# Turning a rounded numerical certificate into a proof: one S–H σ bond and one lone pair of SH⁻ at 1.34 Å

SH⁻, with its nuclei 1.34 Å apart along z. We keep 4 electrons in 3 localized RHF/cc-pVTZ orbitals, and freeze the other 14. Filled in the mean field: 1 = s(S), 2 = σ(S–H). Empty: 3 = σ*(S–H).

H = Σ h_pq E_pq + ½ Σ (pq|rs) (E_pq E_rs − δ_qr E_ps), where E_pq = a†_p↑ a_q↑ + a†_p↓ a_q↓. It is defined by these rounded integrals, in units of 5 millihartree, with h_pq = h_qp and (pq|rs) = (qp|rs) = (rs|pq). Any others are zero.
h11 = −335, h22 = −343, h33 = −201, h12 = −45, h13 = −19, h23 = −19
(11|11) = 107, (11|22) = 70, (11|33) = 77, (22|22) = 124, (22|33) = 107, (33|33) = 104
(12|12) = 3, (13|13) = 10, (23|23) = 26
(11|13) = −7, (11|23) = 17, (22|12) = 7, (22|13) = 15, (22|23) = −10, (33|12) = 4, (33|13) = 9, (33|23) = −9
(12|13) = 5, (12|23) = 3, (13|23) = −3

Proved bounds are rounded outwards, and the gaps between them come from the printed numbers. Means, estimates and other approximate numbers below are rounded one at a time, so a list of them can miss its exact total in the last digit, and one that shows as zero may just be small.

Let E be the lowest energy of 4 electrons with total spin 0. A numerical solver can find a sum of squares that nearly equals H − L, but its output is inexact, so it proves nothing as it stands. The aim is to repair it while giving up as little of L as possible. We keep very few digits here, so that the cost of each step shows.

## A trial state

H is small enough to diagonalize numerically, so we use the ground state and its energy to choose a short trial state, allowing up to nine configurations and 30 determinants in all. For an upper bound, mix these configurations, where |↑↓2⟩ means a†_1↑ a†_2↓ a†_3↑ a†_3↓ acting on the vacuum, and so on:
φ1 = |220⟩
φ2 = |202⟩
φ3 = |↑↓2⟩ − |↓↑2⟩
φ4 = |022⟩
The determinant |220⟩ has the energy −2·335 − 2·343 + 107 + 124 + 4·70 − 2·3 = −851. By the Slater–Condon rules, the lower triangle of ⟨φi|H + 851|φj⟩ is
φ1: 0
φ2: 26, 278
φ3: 6, −68, 560
φ4: 10, 3, −54, 367
Take ψ = 100 φ1 − 10 φ2 − 3 φ3 − 3 φ4. Then ⟨ψ|H + 851|ψ⟩ = −30329 and ⟨ψ|ψ⟩ = 10127, so E ≤ −851 − 30329/10127 ≤ −853.99.

## The solver's answer

Let e_pqrs = E_pq E_rs − δ_qr E_ps, n_p = E_pp and T_pq = E_pq + E_qp, with numbers in place of subscripts, as in e1123, let N count the electrons, and let S² be the square of their total spin. P_pp = a_p↓ a_p↑ and P_pq = a_q↓ a_p↑ + a_p↓ a_q↑ remove singlet pairs. R_pq = (√2 a_q↑ a_p↑, a_q↓ a_p↑ + a_q↑ a_p↓, √2 a_q↓ a_p↓) removes a triplet pair. S_pq = ½ a_p† σ a_q, with σ the Pauli matrices, is a spin vector. Products of vectors are summed over their components. We give the solver a small penalty, refined over three runs, that favours using fewer operators. The solver says that H − L ≈ Σ G_XY X†Y + Z, with L = −854.01, where
Z = (N − 4)(−173.5 + 31.5 n1 + 74.7 n2 + 72.6 n3 + 11.3 T12 + 10.4 T13 − 4.7 T23) + 27.8 S²
vanishes on the states in question. G should be positive semidefinite, which would make the first part a sum of squares. It has these blocks, shown by their lower triangles.

Block 1:
P11†: 82.6
P22†: 35.8, 15.5
P33†: 6.5, 2.8, 0.5
P12†: −8.7, −3.8, −0.7, 0.9
P13†: −15.4, −6.7, −1.2, 1.6, 2.9
P23†: −1.8, −0.8, −0.1, 0.2, 0.3, 0

Block 2:
R12†: 0.3
R13†: −0.8, 2.2
R23†: −1.4, 3.8, 6.4

Block 3:
n1: 1.8
E12: −7.9, 37
E13: 0.4, −6.5, 46.6
E21: 2.1, −9.9, 1.2, 2.7
n2: −1.8, 7.9, −0.4, −2.1, 1.8
E23: 2.1, −0.2, 5.1, 0.1, −2.2, 75.7
E31: 0, −0.2, 1.3, 0, 0, −1.8, 0.1
E32: 0.2, 0.1, −0.7, 0, −0.2, 7.3, −0.2, 0.7
n3: 0.3, −1.7, 1.1, 0.4, −0.3, −1.6, 0.1, −0.2, 0.1

Block 4:
S11: 0.3
S12: −3.4, 38.8
S13: 3.3, −37.6, 37.7
S21: −0.8, 8.6, −8.6, 2
S22: −0.7, 7, −6, 1.4, 1.8
S23: 0.6, −13.4, 21.4, −4.5, 3.4, 64
S31: −0.1, 0.8, −0.6, 0.2, 0.3, 1, 0
S32: 0, 0.4, −1.1, 0.2, −0.5, −5.7, −0.1, 0.5
S33: 0.1, −1.3, 1.7, −0.4, 0.1, 3.5, 0, −0.3, 0.2

## What is wrong with it

First, the identity isn't exact. To find the error ε = H − L − Z − Σ G X†Y, put everything in normal order, using
P_pr†P_qs = e_pqrs + e_psrq, halved for each P with two equal indices
R_pr†R_qs = e_pqrs − e_psrq
E_qp†E_rs = e_pqrs + δ_qr E_ps
S_qp†S_rs = ¾ δ_qr E_ps − ¼ e_pqrs − ½ e_psrq
The adjoints of P and R give the same two-electron terms, along with one-electron terms and constants from their commutators. An operator and its adjoint have the same mean in a real state, so we count them together. For example, here are a few coefficients in H, less those in Z and in each block that has them:
e1123: 34 + 9.4 − 3.2 + 1.6 − 4.6 − 37.1 = 0.1
e1233: 8 − 22.6 − 0.6 − 7.6 + 2.6 + 20.45 = 0.25
e1331: 10 + 27.8 − 2.9 + 2.2 − 46.7 + 9.525 = −0.075
e1333: 18 − 20.8 + 2.4 − 2.4 + 2.55 = −0.25
e2233: 107 − 133.4 − 6.4 + 0.6 + 32.3 = 0.1
Altogether,
ε = 0.41 − 0.275 E11 − 0.25 E12 + 0.6 E13 − 0.075 E22 − 0.05 E23 − 0.175 E33 − 0.025 e1111 + 0.1 e1112 + 0.15 e1122 + 0.1 e1123 − 0.1 e1212 − 0.1 e1213 + 0.25 e1223 + 0.1 e1231 + 0.25 e1233 − 0.15 e1322 + 0.25 e1323 − 0.075 e1331 + 0.15 e1332 − 0.25 e1333 − 0.05 e2222 + 0.15 e2223 + 0.1 e2233 + 0.05 e2323 + 0.025 e2332 + 0.05 e3333

Second, an optimal G has eigenvalues at zero, and rounding pushes some of them below it. The blocks' lowest eigenvalues, rounded down and checked exactly, are −0.085, −0.052, −0.067 and −0.12.

## The crudest repair

The mean of each E is at most 2 in size, and that of each e at most 4. Adding up the sizes of the coefficients gives ε ≥ 0.41 − 2·1.425 − 4·2.475 = −12.34. A block whose lowest eigenvalue is −η is at least −η Σ X†X, and each X†X is at most its largest eigenvalue:
block 1: Σ X†X ≤ 1 + 1 + 1 + 2 + 2 + 2 = 9
block 2: Σ X†X ≤ 6 + 6 + 6 = 18
block 3: Σ X†X ≤ 4 + 2 + 2 + 2 + 4 + 2 + 2 + 2 + 4 = 24
block 4: Σ X†X ≤ 0.75 + 1.5 + 1.5 + 1.5 + 0.75 + 1.5 + 1.5 + 1.5 + 0.75 = 11.25
So E ≥ −854.01 − 12.34 − 9·0.085 − 18·0.052 − 24·0.067 − 11.25·0.12 = −871.009.

## Using the number of pairs

That allows every term of ε to be as bad as the limits of 2 and 4 permit, all at once, although its mean in ψ is only about 0.16. A better way is to treat ε like a Hamiltonian. For a fixed number of particles it is a constant plus a sum over pairs, with its one-particle part shared among each particle's partners. So it is at least that constant, plus the number of singlet pairs times the lowest singlet eigenvalue of that two-particle matrix, and the same for triplets. Here the electrons form 3 singlet and 3 triplet pairs, and the 2 holes 1 and 0. With the eigenvalues rounded down,
by electrons, ε ≥ 0.41 − 3·0.437 − 3·0.097 = −1.192
by holes, ε ≥ 0.41 − 0.781 = −0.371

The same method applies to the sum of the terms −η Σ X†X, whose mean in ψ is about −1.25. By electrons, it is at least −1.701 − 3·0.06 + 3·0.154 = −1.419. By holes, it is at least −0.804 − 0.53 = −1.334. So E ≥ −854.01 − 0.371 − 1.334 = −855.715.

## Letting the pair blocks absorb the errors

An error only matters in the directions where G is nearly zero. Elsewhere G can absorb it for nothing. The blocks of P and R are themselves a two-particle matrix for electrons, and those of their adjoints are one for holes. So add ε, and the terms −η Σ X†X of all the other blocks, to one of these before taking its lowest eigenvalues.
With blocks 1 and 2, by holes, the sum is at least −0.394 − 1.087 = −1.481.
So E ≥ −854.01 − 1.481 = −855.491.

## Raising only the cheap diagonal entries

Adding η to every diagonal entry of a block costs η times the mean of Σ X†X. It may be cheaper to raise only the entries that its negative directions need, and among those to prefer an X†X with a small mean in ψ.
In block 3 the means are about 3.99, 0.01, 0.00, 0.02, 3.96, 0.02, 1.97, 1.97 and 0.05. Adding 0.16 for E12, 0.02 for n2, 0.07 for E31, 0.08 for E32 and 0.13 for n3 makes it positive.
In block 4 the means are about 0.00, 0.00, 0.00, 0.01, 0.00, 0.02, 1.48, 1.48 and 0.00. Adding 0.22 for S11, 0.21 for S12, 0.17 for S21, 0.21 for S22, 0.1 for S31, 0.09 for S32 and 0.14 for S33 makes it positive.
With these in place of the terms in η, the sum by holes is at least −0.19 − 1.079 = −1.269. So E ≥ −854.01 − 1.269 = −855.279.

## Writing out the squares instead

Another way to make a block positive is to write it as explicit squares. Complete the square on its largest diagonal entry, round the coefficients, and repeat until only rounding errors are left. Squares are positive however they are rounded, and what is left of the block joins ε.
block 3: 75.7|E23 + 0.03 n1 + 0.07 E13 − 0.03 n2 − 0.02 E31 + 0.1 E32 − 0.02 n3|² + 46.2|E13 + 0.01 n1 − 0.14 E12 + 0.03 E21 − 0.01 n2 + 0.03 E31 − 0.03 E32 + 0.03 n3|² + 36.1|E12 − 0.22 n1 − 0.27 E21 + 0.22 n2 − 0.04 n3|²
block 4: 64|S23 + 0.01 S11 − 0.21 S12 + 0.33 S13 − 0.07 S21 + 0.05 S22 + 0.02 S31 − 0.09 S32 + 0.05 S33|² + 36|S12 − 0.09 S11 − 0.92 S13 + 0.21 S21 + 0.21 S22 + 0.03 S31 − 0.02 S32 − 0.02 S33|² + 0.26|S13 + 0.42 S11 − 0.64 S21 − 0.39 S22 − 0.11 S31 + 0.53 S32 − 0.07 S33|²
With no terms in η, the sum by holes is then at least 0.29152 − 1.606 = −1.31448. So E ≥ −854.01 − 1.31448 = −855.32448.

## What each repair costs

| repair | loss from L, in millihartree |
| --- | --- |
| adding up the sizes | 85.0 |
| counting pairs | 8.53 |
| absorbing the errors | 7.41 |
| raising only the cheap entries | 6.34 |
| writing out the squares | 6.57 |

## Result

So, rounding outwards, −855.28 ≤ E ≤ −853.99 is proved for this Hamiltonian. The window is 1.29 wide (about 6.5 millihartree). Diagonalizing in floating point gives E ≈ −854.01, which isn't part of the proof.

# The same method for one S–H σ bond and one lone pair of SH⁻ at 1.75 Å

SH⁻, with its nuclei 1.75 Å apart along z. We keep 4 electrons in 3 localized RHF/cc-pVTZ orbitals, and freeze the other 14. Filled in the mean field: 1 = s(S), 2 = σ(S–H). Empty: 3 = σ*(S–H).

H = Σ h_pq E_pq + ½ Σ (pq|rs) (E_pq E_rs − δ_qr E_ps), where E_pq = a†_p↑ a_q↑ + a†_p↓ a_q↓. It is defined by these rounded integrals, in units of 5 millihartree, with h_pq = h_qp and (pq|rs) = (qp|rs) = (rs|pq). Any others are zero.
h11 = −338, h22 = −276, h33 = −212, h12 = −36, h13 = −17, h23 = −23
(11|11) = 105, (11|22) = 66, (11|33) = 77, (22|22) = 100, (22|33) = 92, (33|33) = 94
(12|12) = 6, (13|13) = 12, (23|23) = 27
(11|12) = −1, (11|13) = −5, (11|23) = 21, (22|12) = 8, (22|13) = 12, (22|23) = −11, (33|12) = 5, (33|13) = 7, (33|23) = −6
(12|13) = 8, (12|23) = 2, (13|23) = −2

Let E be the lowest energy of 4 electrons with total spin 0.

## A trial state

H is small enough to diagonalize numerically, so we use the ground state and its energy to choose a short trial state, allowing up to nine configurations and 30 determinants in all. For an upper bound, mix these configurations, where |↑↓2⟩ means a†_1↑ a†_2↓ a†_3↑ a†_3↓ acting on the vacuum, and so on:
φ1 = |220⟩
φ2 = |202⟩
φ3 = |↑↓2⟩ − |↓↑2⟩
φ4 = |022⟩
The determinant |220⟩ has the energy −2·338 − 2·276 + 105 + 100 + 4·66 − 2·6 = −771. By the Slater–Condon rules, the lower triangle of ⟨φi|H + 771|φj⟩ is
φ1: 0
φ2: 27, 154
φ3: 4, −50, 396
φ4: 12, 6, −32, 303
Take ψ = 50 φ1 − 9 φ2 − 2 φ3 − 2 φ4. Then ⟨ψ|H + 771|ψ⟩ = −14070 and ⟨ψ|ψ⟩ = 2593, so E ≤ −771 − 14070/2593 ≤ −776.42.

## The solver's answer

The solver says that H − L ≈ Σ G_XY X†Y + Z, with L = −776.47, where
Z = (N − 4)(−161.8 + 43.6 n1 + 45.4 n2 + 60.2 n3 + 17.4 T12 + 10.4 T13 − 4.8 T23) + 18.9 S²
vanishes on the states in question. G should be positive semidefinite, which would make the first part a sum of squares. It has these blocks, shown by their lower triangles.

Block 1:
P11†: 44.3
P22†: 27.7, 35.7
P33†: 7.5, 8.1, 1.9
P12†: −14.2, −11.9, −3, 5.1
P13†: −16.3, −9.8, −2.7, 5.2, 6
P23†: 0.7, −5.8, −1, 0.8, −0.4, 2.1

Block 2:
R12†: 0.1
R13†: −0.6, 2.4
R23†: −0.4, 1.5, 1

Block 3:
n1: 0.9
E12: −4.9, 27.3
E13: 0.6, −8.1, 40.1
E21: 1, −5.6, 1.6, 1.1
n2: −0.9, 5, −1, −1, 0.9
E23: 0.7, −3.7, 6, 0.2, −1, 46.8
E31: 0, −0.3, 1.4, 0.1, 0, −1.5, 0.1
E32: 0.1, −0.1, −0.5, −0.1, −0.1, 8.1, −0.3, 1.5
n3: 0.1, −0.7, 0.9, 0.1, −0.1, 0.5, 0, 0.1, 0

Block 4:
S11: 0
S12: 0.3, 32.4
S13: −0.3, −41, 51.9
S21: 0.1, 7, −8.9, 1.5
S22: 0, 1.6, −2, 0.3, 0.1
S23: −0.2, −21.3, 27, −4.6, −1.1, 14
S31: 0, 0.9, −1.1, 0.2, 0, −0.6, 0
S32: 0, 2.6, −3.3, 0.6, 0.1, −1.7, 0.1, 0.2
S33: 0, −1.7, 2.1, −0.4, −0.1, 1.1, 0, −0.1, 0.1

## What is wrong with it

First, the identity isn't exact.
For example, here are a few coefficients in H, less those in Z and in each block that has them:
e1123: 42 + 9.6 − 10.4 + 1.2 − 1.6 − 40.9 = −0.1
e1221: 6 + 18.9 − 5.1 + 0.1 − 28.4 + 8.475 = −0.025
e1233: 10 − 34.8 + 0.8 − 3 + 1.2 + 26.05 = 0.25
e1322: 24 − 20.8 − 1.6 − 0.8 + 2 − 3 = −0.2
e1331: 12 + 18.9 − 6 + 2.4 − 40.2 + 12.975 = 0.075
Altogether,
ε = −0.03 + 0.1 E11 − 0.25 E12 + 0.15 E13 − 0.2 E22 − 0.3 E23 + 0.025 E33 + 0.025 e1111 + 0.15 e1113 − 0.1 e1123 − 0.025 e1221 − 0.15 e1222 − 0.2 e1231 + 0.15 e1232 + 0.25 e1233 + 0.05 e1313 − 0.2 e1322 + 0.15 e1323 + 0.075 e1331 − 0.15 e1332 − 0.05 e1333 + 0.1 e2222 − 0.1 e2223 + 0.15 e2323 − 0.05 e2332 − 0.1 e2333 + 0.1 e3333

Second, an optimal G has eigenvalues at zero, and rounding pushes some of them below it. The blocks' lowest eigenvalues, rounded down and checked exactly, are −0.056, −0.055, −0.104 and −0.141.

## The crudest repair

Adding up the sizes of the coefficients gives ε ≥ −0.03 − 2·1.025 − 4·2.325 = −11.38. A block whose lowest eigenvalue is −η is at least −η Σ X†X, and each X†X is at most its largest eigenvalue:
block 1: Σ X†X ≤ 1 + 1 + 1 + 2 + 2 + 2 = 9
block 2: Σ X†X ≤ 6 + 6 + 6 = 18
block 3: Σ X†X ≤ 4 + 2 + 2 + 2 + 4 + 2 + 2 + 2 + 4 = 24
block 4: Σ X†X ≤ 0.75 + 1.5 + 1.5 + 1.5 + 0.75 + 1.5 + 1.5 + 1.5 + 0.75 = 11.25
So E ≥ −776.47 − 11.38 − 9·0.056 − 18·0.055 − 24·0.104 − 11.25·0.141 = −793.42625.

## Using the number of pairs

That allows every term of ε to be as bad as the limits of 2 and 4 permit, all at once, although its mean in ψ is only about 0.04. A better way is to treat ε like a Hamiltonian. Here the electrons form 3 singlet and 3 triplet pairs, and the 2 holes 1 and 0. With the eigenvalues rounded down,
by electrons, ε ≥ −0.03 − 3·0.31 − 3·0.195 = −1.545
by holes, ε ≥ 0.27 − 0.664 = −0.394

The same method applies to the sum of the terms −η Σ X†X, whose mean in ψ is about −1.73. By electrons, it is at least −1.494 − 3·0.196 + 3·0.081 = −1.839. By holes, it is at least −1.248 − 0.535 = −1.783. So E ≥ −776.47 − 0.394 − 1.783 = −778.647.

## Letting the pair blocks absorb the errors

The blocks of P and R are themselves a two-particle matrix for electrons, and those of their adjoints are one for holes. So add ε, and the terms −η Σ X†X of all the other blocks, to one of these before taking its lowest eigenvalues.
With blocks 1 and 2, by holes, the sum is at least −0.978 − 0.925 = −1.903.
So E ≥ −776.47 − 1.903 = −778.373.

## Raising only the cheap diagonal entries

In block 3 the means are about 3.98, 0.01, 0.01, 0.07, 3.87, 0.07, 1.93, 1.93 and 0.14. Adding 0.02 for n1, 1.06 for E12, 0.27 for E21, 0.01 for n2, 0.09 for E31, 0.07 for E32 and 0.24 for n3 makes it positive.
In block 4 the means are about 0.00, 0.00, 0.00, 0.05, 0.00, 0.05, 1.45, 1.45 and 0.00. Adding 0.19 for S11, 0.3 for S13, 0.17 for S21, 0.17 for S22, 0.12 for S23, 0.08 for S31, 0.05 for S32 and 0.2 for S33 makes it positive.
With these in place of the terms in η, the sum by holes is at least −0.81 − 3.337 = −4.147. So E ≥ −776.47 − 4.147 = −780.617.

## Writing out the squares instead

block 3: 46.8|E23 + 0.01 n1 − 0.08 E12 + 0.13 E13 − 0.02 n2 − 0.03 E31 + 0.17 E32 + 0.01 n3|² + 39.3|E13 + 0.01 n1 − 0.19 E12 + 0.04 E21 − 0.02 n2 + 0.04 E31 − 0.04 E32 + 0.02 n3|² + 25.6|E12 − 0.19 n1 − 0.21 E21 + 0.19 n2 + 0.01 E32 − 0.02 n3|²
block 4: 51.9|S13 − 0.01 S11 − 0.79 S12 − 0.17 S21 − 0.04 S22 + 0.52 S23 − 0.02 S31 − 0.06 S32 + 0.04 S33|²
With no terms in η, the sum by holes is then at least 0.21332 − 1.168 = −0.95468. So E ≥ −776.47 − 0.95468 = −777.42468.

## What each repair costs

| repair | loss from L, in millihartree |
| --- | --- |
| adding up the sizes | 84.8 |
| counting pairs | 10.9 |
| absorbing the errors | 9.52 |
| raising only the cheap entries | 20.7 |
| writing out the squares | 4.77 |

## Result

So, rounding outwards, −777.43 ≤ E ≤ −776.42 is proved for this Hamiltonian. The window is 1.01 wide (about 5.0 millihartree). Diagonalizing in floating point gives E ≈ −776.47, which isn't part of the proof.

# The same method for one S–H σ bond and one lone pair of SH⁻ at 2.85 Å

SH⁻, with its nuclei 2.85 Å apart along z. We keep 4 electrons in 3 localized RHF/cc-pVTZ orbitals, and freeze the other 14. Filled in the mean field: 1 = s(S), 2 = σ(S–H). Empty: 3 = σ*(S–H).

H = Σ h_pq E_pq + ½ Σ (pq|rs) (E_pq E_rs − δ_qr E_ps), where E_pq = a†_p↑ a_q↑ + a†_p↓ a_q↓. It is defined by these rounded integrals, in units of 5 millihartree, with h_pq = h_qp and (pq|rs) = (qp|rs) = (rs|pq). Any others are zero.
h11 = −324, h22 = −192, h33 = −210, h12 = −10, h13 = −11, h23 = −22
(11|11) = 104, (11|22) = 49, (11|33) = 80, (22|22) = 78, (22|33) = 65, (33|33) = 79
(12|12) = 4, (13|13) = 15, (23|23) = 24
(11|12) = −1, (11|13) = −1, (11|23) = 23, (22|12) = 3, (22|13) = 6, (22|23) = −17, (33|12) = 1, (33|13) = 3, (33|23) = 6
(12|13) = 8, (13|23) = −1

Let E be the lowest energy of 4 electrons with total spin 0.

## A trial state

H is small enough to diagonalize numerically, so we use the ground state and its energy to choose a short trial state, allowing up to nine configurations and 30 determinants in all. For an upper bound, mix these configurations, where |2↑↓⟩ means a†_1↑ a†_1↓ a†_2↑ a†_3↓ acting on the vacuum, and so on:
φ1 = |220⟩
φ2 = |202⟩
φ3 = |2↑↓⟩ − |2↓↑⟩
φ4 = |022⟩
φ5 = |↑↓2⟩ − |↓↑2⟩
The determinant |220⟩ has the energy −2·324 − 2·192 + 104 + 78 + 4·49 − 2·4 = −662. By the Slater–Condon rules, the lower triangle of ⟨φi|H + 662|φj⟩ is
φ1: 0
φ2: 24, 67
φ3: −2, 44, 88
φ4: 15, 4, −16, 227
φ5: 2, −16, 6, −8, 218
Take ψ = 50 φ1 − 21 φ2 + 9 φ3 − 2 φ4 − 2 φ5. Then ⟨ψ|H + 662|ψ⟩ = −34489 and ⟨ψ|ψ⟩ = 3115, so E ≤ −662 − 34489/3115 ≤ −673.07.

## The solver's answer

The solver says that H − L ≈ Σ G_XY X†Y + Z, with L = −673.08, where
Z = (N − 4)(−103 + 45.8 n1 + 10.5 n2 + 38.2 n3 − 0.7 T12 + 5.1 T13 + 6.3 T23) + 2.9 S²
vanishes on the states in question. G should be positive semidefinite, which would make the first part a sum of squares. It has these blocks, shown by their lower triangles.

Block 1:
P11†: 16.5
P22†: 7.4, 60.4
P33†: 7.3, 17.6, 6.9
P12†: −0.1, 3.1, 0.8, 0.2
P13†: −2.1, −1.4, −1, 0, 0.3
P23†: 9.6, −21.1, −1.8, −1.2, −0.9, 17.8

Block 2:
R12†: 0.7
R13†: 3.9, 22.5
R23†: 0.4, 2.5, 0.3

Block 3:
n1: 0.2
E12: −1.3, 10.3
E13: −2.5, 5.8, 52.8
E21: 0.2, −1.2, −1.7, 0.2
n2: −0.2, 1.1, 2, −0.2, 0.5
E23: 0.1, 0.8, 1.9, −0.1, −1.6, 7.9
E31: −0.1, 0, 2, 0, 0.1, −0.3, 0.1
E32: 0.1, 0.3, −1.1, 0, −0.7, 3.2, −0.2, 1.4
n3: 0, 0.3, 1.4, −0.1, −0.2, 1.2, 0, 0.4, 0.2

Block 4:
S11: 0.1
S12: −1, 12.4
S13: 2.1, −25, 50.2
S21: −0.1, 0.7, −1.4, 0
S22: 0, 0.5, −0.9, 0, 0
S23: 0.1, −0.7, 1.4, 0, 0, 0
S31: −0.1, 1.2, −2.5, 0.1, 0, −0.1, 0.1
S32: 0, −0.3, 0.7, 0, 0, 0, 0, 0
S33: 0.1, −1.8, 3.6, −0.1, −0.1, 0.1, −0.2, 0, 0.3

## What is wrong with it

First, the identity isn't exact.
For example, here are a few coefficients in H, less those in Z and in each block that has them:
e1122: 49 − 54.85 − 0.2 − 0.7 + 0.4 + 6.2 = −0.15
e1123: 46 − 12.6 − 7.8 − 0.4 − 24.85 = 0.35
e1233: 2 + 1.4 + 1.8 − 5 − 0.4 + 0.45 = 0.25
e1322: 12 − 10.2 + 2.4 + 0.8 − 4.2 − 0.75 = 0.05
e3333: 39.5 − 36.025 − 3.45 − 0.2 + 0.225 = 0.05
Altogether,
ε = −0.32 + 0.175 E11 − 0.1 E12 − 0.05 E13 + 0.225 E22 − 0.3 E23 + 0.05 E33 + 0.15 e1112 + 0.2 e1113 − 0.15 e1122 + 0.35 e1123 − 0.15 e1133 + 0.05 e1212 − 0.1 e1213 + 0.15 e1222 + 0.15 e1223 − 0.15 e1231 + 0.15 e1232 + 0.25 e1233 − 0.05 e1313 + 0.05 e1322 + 0.1 e1323 − 0.125 e1331 + 0.2 e1332 + 0.1 e1333 − 0.025 e2222 + 0.2 e2223 − 0.05 e2333 + 0.05 e3333

Second, an optimal G has eigenvalues at zero, and rounding pushes some of them below it. The blocks' lowest eigenvalues, rounded down and checked exactly, are −0.063, −0.01, −0.115 and −0.145.

## The crudest repair

Adding up the sizes of the coefficients gives ε ≥ −0.32 − 2·0.9 − 4·2.95 = −13.92. A block whose lowest eigenvalue is −η is at least −η Σ X†X, and each X†X is at most its largest eigenvalue:
block 1: Σ X†X ≤ 1 + 1 + 1 + 2 + 2 + 2 = 9
block 2: Σ X†X ≤ 6 + 6 + 6 = 18
block 3: Σ X†X ≤ 4 + 2 + 2 + 2 + 4 + 2 + 2 + 2 + 4 = 24
block 4: Σ X†X ≤ 0.75 + 1.5 + 1.5 + 1.5 + 0.75 + 1.5 + 1.5 + 1.5 + 0.75 = 11.25
So E ≥ −673.08 − 13.92 − 9·0.063 − 18·0.01 − 24·0.115 − 11.25·0.145 = −692.13825.

## Using the number of pairs

That allows every term of ε to be as bad as the limits of 2 and 4 permit, all at once, although its mean in ψ is only about 0.01. A better way is to treat ε like a Hamiltonian. Here the electrons form 3 singlet and 3 triplet pairs, and the 2 holes 1 and 0. With the eigenvalues rounded down,
by electrons, ε ≥ −0.32 − 3·0.39 − 3·0.192 = −2.066
by holes, ε ≥ −0.32 − 0.494 = −0.814

The same method applies to the sum of the terms −η Σ X†X, whose mean in ψ is about −1.88. By electrons, it is at least −0.747 − 3·0.42 + 3·0.001 = −2.004. By holes, it is at least −1.38 − 0.561 = −1.941. So E ≥ −673.08 − 0.814 − 1.941 = −675.835.

## Letting the pair blocks absorb the errors

The blocks of P and R are themselves a two-particle matrix for electrons, and those of their adjoints are one for holes. So add ε, and the terms −η Σ X†X of all the other blocks, to one of these before taking its lowest eigenvalues.
With blocks 1 and 2, by holes, the sum is at least −1.7 − 0.581 = −2.281.
So E ≥ −673.08 − 2.281 = −675.361.

## Raising only the cheap diagonal entries

In block 3 the means are about 3.99, 0.01, 0.01, 0.34, 3.27, 0.39, 1.66, 1.71 and 0.63. Adding 0.1 for n1, 0.17 for E21, 0.11 for n2, 0.02 for E31 and 0.17 for n3 makes it positive.
In block 4 the means are about 0.00, 0.00, 0.00, 0.25, 0.04, 0.21, 1.24, 1.20 and 0.04. Adding 0.34 for S11, 0.34 for S12, 0.12 for S21, 0.08 for S22, 0.13 for S23, 0.11 for S31, 0.08 for S32 and 0.05 for S33 makes it positive.
With these in place of the terms in η, the sum by holes is at least −1.84 − 0.152 = −1.992. So E ≥ −673.08 − 1.992 = −675.072.

## Writing out the squares instead

block 3: 52.8|E13 − 0.05 n1 + 0.11 E12 − 0.03 E21 + 0.04 n2 + 0.04 E23 + 0.04 E31 − 0.02 E32 + 0.03 n3|² + 9.66|E12 − 0.1 n1 − 0.11 E21 + 0.09 n2 + 0.06 E23 − 0.02 E31 + 0.04 E32 + 0.01 n3|² + 7.78|E23 + 0.03 n1 − 0.22 n2 − 0.05 E31 + 0.41 E32 + 0.15 n3|²
block 4: 50.2|S13 + 0.04 S11 − 0.5 S12 − 0.03 S21 − 0.02 S22 + 0.03 S23 − 0.05 S31 + 0.01 S32 + 0.07 S33|²
With no terms in η, the sum by holes is then at least −0.054272 − 0.22 = −0.274272. So E ≥ −673.08 − 0.274272 = −673.354272.

## What each repair costs

| repair | loss from L, in millihartree |
| --- | --- |
| adding up the sizes | 95.3 |
| counting pairs | 13.8 |
| absorbing the errors | 11.4 |
| raising only the cheap entries | 9.96 |
| writing out the squares | 1.37 |

## Result

So, rounding outwards, −673.36 ≤ E ≤ −673.07 is proved for this Hamiltonian. The window is 0.29 wide (about 1.4 millihartree). Diagonalizing in floating point gives E ≈ −673.08, which isn't part of the proof.